Quantum energy of a crystal with the three-sublattice triangular structure at T = 1/8

An infinite planar crystal has lattice vectors (1, 1) and (−1, 2) along two unit axes at 60°, with A of mass 3 at (0, 0), B of mass 1 at (1, 0) and C of mass 6 at (2, 0). Each pair along a unit vector n has energy ½κ(n·(u − u′))² in its in-plane displacements, with κ = 1 at distance 1. With ħ and Boltzmann's constant 1, bound W, the excess of the quantum over the classical mean energy per mode.

Bounds are rounded outwards (lower ones down, upper ones up), and the gaps between them come from the printed numbers.

W is the mean of g = T(y coth y − 1), y = 4√x, over the eigenvalues x = ω² of D, the matrix of force constants with each row divided by the mass of its site. As a sum of 2Tx/(x + ν²) over Matsubara frequencies ν, g(x) has derivatives of alternating sign. Since (a − b)² ≤ 2a² + 2b² for each spring, x is at most twice the highest ω² of one atom with the rest clamped, so x ≤ 6.

Site A has three springs to mass 6 and three springs to mass 1, so its own block of D has eigenvalues 1, 1 and it adds to tr D² 2×1² + 3×1/18 + 3×1/3 = 19/6.
Site B has three springs to mass 6 and three springs to mass 3, so its own block of D has eigenvalues 3, 3 and it adds to tr D² 2×3² + 3×1/6 + 3×1/3 = 39/2.
Site C has three springs to mass 3 and three springs to mass 1, so its own block of D has eigenvalues 1/2, 1/2 and it adds to tr D² 2×(1/2)² + 3×1/18 + 3×1/6 = 7/6.

For k = 0, 1, …, the moments mₖ = ⟨xᵏ⟩ begin 1, 3/2, 143/36, 149/12, 26311/648, 232537/1728, 20910299/46656. The means of (6 − x)xᵏ begin 9/2, 181/36, 137/12, 21965/648, 62813/576, 16760695/46656.

A Gauss, Radau or Lobatto rule replaces the spectrum by a few weighted nodes with the same moments up to order K, fixing none, one or both ends of x's range as nodes. The others are the roots of a polynomial that is orthogonal under the weight which vanishes at those ends. The rule integrates a Hermite interpolant of g, whose remainder has one sign, so rules with a node at 0 give lower bounds and the others upper bounds.
K = 1: Lobatto gives (3/4) g(0) + (1/4) g(6), so W ≥ 0.274.
   Gauss gives g(3/2), so W ≤ 0.488.
K = 2: Radau gives (62/143) g(0) + (81/143) g(143/54), so W ≥ 0.390.
   Radau gives (729/791) g(181/162) + (62/791) g(6) ≈ 0.3721 + 0.0862, so W ≤ 0.459.
K = 3: Lobatto gives 0.3810 g(0) + 0.5937 g(411/181) + 0.02530 g(6) ≈ 0 + 0.3731 + 0.0278, so W ≥ 0.400.
   Gauss, from the roots of 72x² − 270x + 119, gives 0.6374 g((45 − √1073)/24) + 0.3626 g((45 + √1073)/24) ≈ 0.1495 + 0.2810, so W ≤ 0.431.
K = 4: Radau, from the roots of 66402x² − 270216x + 165911, gives 0.1468 g(0) + 0.5187 g(0.7535) + 0.3345 g(3.316) ≈ 0 + 0.1607 + 0.2627, so W ≥ 0.4234.
   Radau, from the roots of 608778x² − 2219292x + 935087, gives 0.623451 g(0.486186) + 0.37400 g(3.1593) + 0.0025537 g(6) ≈ 0.14107 + 0.28563 + 0.00281, so W ≤ 0.4296.
K = 5: Lobatto, from the roots of x² − 4.0239x + 2.3952, gives 0.13666 g(0) + 0.52416 g(0.7264) + 0.33888 g(3.2975) + 0.00030131 g(6) ≈ 0 + 0.1583 + 0.2653 + 0.0003, so W ≥ 0.4239.
   Gauss, from the roots of 7012944x³ − 32736744x² + 33266062x − 6938859, gives 0.383043 g(0.2822) + 0.291413 g(1.05135) + 0.325544 g(3.3345) ≈ 0.05681 + 0.11306 + 0.25654, so W ≤ 0.4265.

Gaps are relative to the last row's midpoint, W ≈ 0.426, and some odd K are skipped.
K | W ≥ | W ≤ | gap/W
6 | 0.4251 | 0.4262 | 0.26%
7 | 0.42535 | 0.42592 | 0.13%
8 | 0.42574 | 0.42589 | 0.035%
10 | 0.425775 | 0.425792 | 0.0040%
12 | 0.4257812 | 0.4257855 | 0.0010%
14 | 0.42578278 | 0.42578319 | 9.6×10⁻⁵%
These rules and 18 exact moments took 0.3 s. The Wigner–Kirkwood series begins with about 1.0000 − 2.8247 + 13.455 − 70.396 ≈ −58.77, with growing terms. Over a range of T, K = 8 gives:
T | W ≥ | W ≤
1/2 | 0.215782 | 0.215783
1/4 | 0.331379 | 0.331381
1/8 | 0.42574 | 0.42589
1/16 | 0.4833 | 0.4848
1/32 | 0.5132 | 0.5159

The derivatives of √x alternate too, so the K = 14 rules put the zero-point energy per mode at 0.54530 ≤ ⟨ω⟩/2 ≤ 0.54620.